Temple–Kato bounds from the top down for a hindered plane rotor

(a) A plane rotor has H = −d²/dθ² + V with V = −(1/5) cos 2θ, on 2π-periodic functions and in units of its rotational constant. E₀ < E₁ < … are its levels among states even in θ. Starting from a crude lower bound on E₂, enclose E₁ and then E₀.
(b) As in (a), with V = −cos 2θ.
(c) As in (a), with V = −2 cos 2θ.

Bounds are rounded outwards (lower ones down, upper ones up), and energy variances are rounded up. Gaps and percentages come from the rounded numbers as printed.

(a) With c = cos θ ∈ [−1, 1], V = 1/5 − 2c²/5.

Without V, level n is n². Since
  V + 1/5 = 2/5 − 2c²/5 = (2/5)(1 − c²) ≥ 0
min–max gives E₂ ≥ 4 − 1/5 = 19/5.

Write η for a state's mean energy and σ² for its variance. For χ = c + c³/20, (H − 1)χ = −c⁵/50 + c³/100 − c/10. Averaging over the normalized measure, ⟨cⁿ⁺²⟩/⟨cⁿ⟩ = (n + 1)/(n + 2) and odd moments vanish, so ⟨c²⟩ = 1/2, ⟨c⁴⟩ = 3/8, ⟨c⁶⟩ = 5/16, ⟨c⁸⟩ = 35/128 and ⟨c¹⁰⟩ = 63/256. Then
  ‖χ‖² = ⟨c⁶/400 + c⁴/10 + c²⟩ = 1/1280 + 3/80 + 1/2 = 689/1280
  (χ, (H − 1)χ) = ⟨−c⁸/1000 − 39c⁶/2000 + c⁴/200 − c²/10⟩ = −7/25600 − 39/6400 + 3/1600 − 1/20 = −279/5120
  ‖(H − 1)χ‖² = ⟨c¹⁰/2500 − c⁸/2500 + 41c⁶/10000 − c⁴/500 + c²/100⟩ = 63/640000 − 7/64000 + 41/32000 − 3/4000 + 1/200 = 3533/640000
so η₁ = 1 + (−279/5120)/(689/1280) = 2477/2756 and σ₁² = (3533/640000)/(689/1280) − (279/2756)² < 0.00000719. As (H − E₁)(H − 19/5) ≥ 0, E₁ ≥ 2477/2756 − 0.00000719/(19/5 − 2477/2756) > 0.8987638.

Now E₁ ≥ 7/8 serves in Temple's inequality for the lowest level. For ψ = 1 + c²/10, Hψ = c²/50 − c⁴/25. With the same moments,
  ‖ψ‖² = ⟨c⁴/100 + c²/5 + 1⟩ = 3/800 + 1/10 + 1 = 883/800
  (ψ, Hψ) = ⟨−c⁶/250 − 19c⁴/500 + c²/50⟩ = −1/800 − 57/4000 + 1/100 = −11/2000
  ‖Hψ‖² = ⟨c⁸/625 − c⁶/625 + c⁴/2500⟩ = 7/16000 − 1/2000 + 3/20000 = 7/80000
so η = (−11/2000)/(883/800) = −22/4415 and σ² = (7/80000)/(883/800) − (22/4415)² < 0.0000545. Thus E₀ ≥ −22/4415 − 0.0000545/(7/8 + 22/4415) > −0.0050450.

Since E₀ ≤ −22/4415, also (H + 22/4415)(H − E₁) ≥ 0, and χ gives Kato's E₁ ≤ 2477/2756 + 0.00000719/(2477/2756 + 22/4415) < 0.8987743.

So −0.0050450 ≤ E₀ ≤ −0.0049830, a gap of 0.032% of the zero-point energy (0.195). Numerically (uncertified) E₀ ≈ −0.00499454. On the same scale the lower bound misses it by 0.026%, and the upper by 0.0059%. The interval 0.8987638 ≤ E₁ ≤ 0.8987743, around the numerical 0.89876556, is 0.0012% of the numerical spacing.

(b) With c = cos θ ∈ [−1, 1], V = 1 − 2c².

Without V, level n is n². Since
  V + 1 = 2 − 2c² = 2(1 − c²) ≥ 0
min–max gives E₂ ≥ 4 − 1 = 3.

For χ = c + 4c³/15, Hχ = −8c⁵/15 + 2c³/3 + 2c/5. Averaging over the normalized measure, ⟨cⁿ⁺²⟩/⟨cⁿ⟩ = (n + 1)/(n + 2) and odd moments vanish, so ⟨c²⟩ = 1/2, ⟨c⁴⟩ = 3/8, ⟨c⁶⟩ = 5/16, ⟨c⁸⟩ = 35/128 and ⟨c¹⁰⟩ = 63/256. Then
  ‖χ‖² = ⟨16c⁶/225 + 8c⁴/15 + c²⟩ = 1/45 + 1/5 + 1/2 = 13/18
  (χ, Hχ) = ⟨−32c⁸/225 − 16c⁶/45 + 58c⁴/75 + 2c²/5⟩ = −7/180 − 1/9 + 29/100 + 1/5 = 17/50
  ‖Hχ‖² = ⟨64c¹⁰/225 − 32c⁸/45 + 4c⁶/225 + 8c⁴/15 + 4c²/25⟩ = 7/100 − 7/36 + 1/180 + 1/5 + 2/25 = 29/180
so η₁ = (17/50)/(13/18) = 153/325 and σ₁² = (29/180)/(13/18) − (153/325)² < 0.00146. As (H − E₁)(H − 3) ≥ 0, E₁ ≥ 153/325 − 0.00146/(3 − 153/325) > 0.4701.

Now E₁ ≥ 9/20 serves in Temple's inequality for the lowest level. For ψ = 1 + 2c²/3, Hψ = −4c⁴/3 + 4c²/3 − 1/3. With the same moments,
  ‖ψ‖² = ⟨4c⁴/9 + 4c²/3 + 1⟩ = 1/6 + 2/3 + 1 = 11/6
  (ψ, Hψ) = ⟨−8c⁶/9 − 4c⁴/9 + 10c²/9 − 1/3⟩ = −5/18 − 1/6 + 5/9 − 1/3 = −2/9
  ‖Hψ‖² = ⟨16c⁸/9 − 32c⁶/9 + 8c⁴/3 − 8c²/9 + 1/9⟩ = 35/72 − 10/9 + 1 − 4/9 + 1/9 = 1/24
so η = (−2/9)/(11/6) = −4/33 and σ² = (1/24)/(11/6) − (4/33)² = 35/4356. Thus E₀ ≥ −4/33 − (35/4356)/(9/20 + 4/33) = −51/377 > −0.1353.

Since E₀ ≤ −4/33, also (H + 4/33)(H − E₁) ≥ 0, and χ gives Kato's E₁ ≤ 153/325 + 0.00146/(153/325 + 4/33) < 0.4733.

So −0.1353 ≤ E₀ ≤ −0.1212, a gap of 1.6% of the zero-point energy (0.878). Numerically (uncertified) E₀ ≈ −0.12177. On the same scale the lower bound misses it by 1.5%, and the upper by 0.065%. The interval 0.4701 ≤ E₁ ≤ 0.4733, around the numerical 0.47065, is 0.54% of the numerical spacing.

(c) With c = cos θ ∈ [−1, 1], V = 2 − 4c².

Without V, level n is n². Since
  V + 2 = 4 − 4c² = 4(1 − c²) ≥ 0
min–max gives E₂ ≥ 4 − 2 = 2.

For χ = c + 2c³/3, Hχ = −8c⁵/3 + 10c³/3 − c. Averaging over the normalized measure, ⟨cⁿ⁺²⟩/⟨cⁿ⟩ = (n + 1)/(n + 2) and odd moments vanish, so ⟨c²⟩ = 1/2, ⟨c⁴⟩ = 3/8, ⟨c⁶⟩ = 5/16, ⟨c⁸⟩ = 35/128 and ⟨c¹⁰⟩ = 63/256. Then
  ‖χ‖² = ⟨4c⁶/9 + 4c⁴/3 + c²⟩ = 5/36 + 1/2 + 1/2 = 41/36
  (χ, Hχ) = ⟨−16c⁸/9 − 4c⁶/9 + 8c⁴/3 − c²⟩ = −35/72 − 5/36 + 1 − 1/2 = −1/8
  ‖Hχ‖² = ⟨64c¹⁰/9 − 160c⁸/9 + 148c⁶/9 − 20c⁴/3 + c²⟩ = 7/4 − 175/36 + 185/36 − 5/2 + 1/2 = 1/36
so η₁ = (−1/8)/(41/36) = −9/82 and σ₁² = (1/36)/(41/36) − (9/82)² = 83/6724. As (H − E₁)(H − 2) ≥ 0, E₁ ≥ −9/82 − (83/6724)/(2 + 9/82) = −20/173 > −0.115607.

Now E₁ ≥ −1/8 serves in Temple's inequality for the lowest level. For ψ = 1 + 6c²/5 + 2c⁴/5, Hψ = −8c⁶/5 + 12c⁴/5 − 8c²/5 − 2/5. With ⟨c¹²⟩ = 231/1024 as well,
  ‖ψ‖² = ⟨4c⁸/25 + 24c⁶/25 + 56c⁴/25 + 12c²/5 + 1⟩ = 7/160 + 3/10 + 21/25 + 6/5 + 1 = 2707/800
  (ψ, Hψ) = ⟨−16c¹⁰/25 − 24c⁸/25 + 16c⁶/25 + 8c⁴/25 − 52c²/25 − 2/5⟩ = −63/400 − 21/80 + 1/5 + 3/25 − 26/25 − 2/5 = −77/50
  ‖Hψ‖² = ⟨64c¹²/25 − 192c¹⁰/25 + 272c⁸/25 − 32c⁶/5 + 16c⁴/25 + 32c²/25 + 4/25⟩ = 231/400 − 189/100 + 119/40 − 2 + 6/25 + 16/25 + 4/25 = 281/400
so η = (−77/50)/(2707/800) = −1232/2707 and σ² = (281/400)/(2707/800) − (1232/2707)² < 0.000479. Thus E₀ ≥ −1232/2707 − 0.000479/(−1/8 + 1232/2707) > −0.456568.

Since E₀ ≤ −1232/2707, also (H + 1232/2707)(H − E₁) ≥ 0, and χ gives Kato's E₁ ≤ −9/82 + (83/6724)/(−9/82 + 1232/2707) = −5674/76661 < −0.074014.

So −0.456568 ≤ E₀ ≤ −0.455116, a gap of 0.094% of the zero-point energy (1.54). Numerically (uncertified) E₀ ≈ −0.4551386. On the same scale the lower bound misses it by 0.093%, and the upper by 0.0015%. The interval −0.115607 ≤ E₁ ≤ −0.074014, around the numerical −0.1102488, is 12% of the numerical spacing.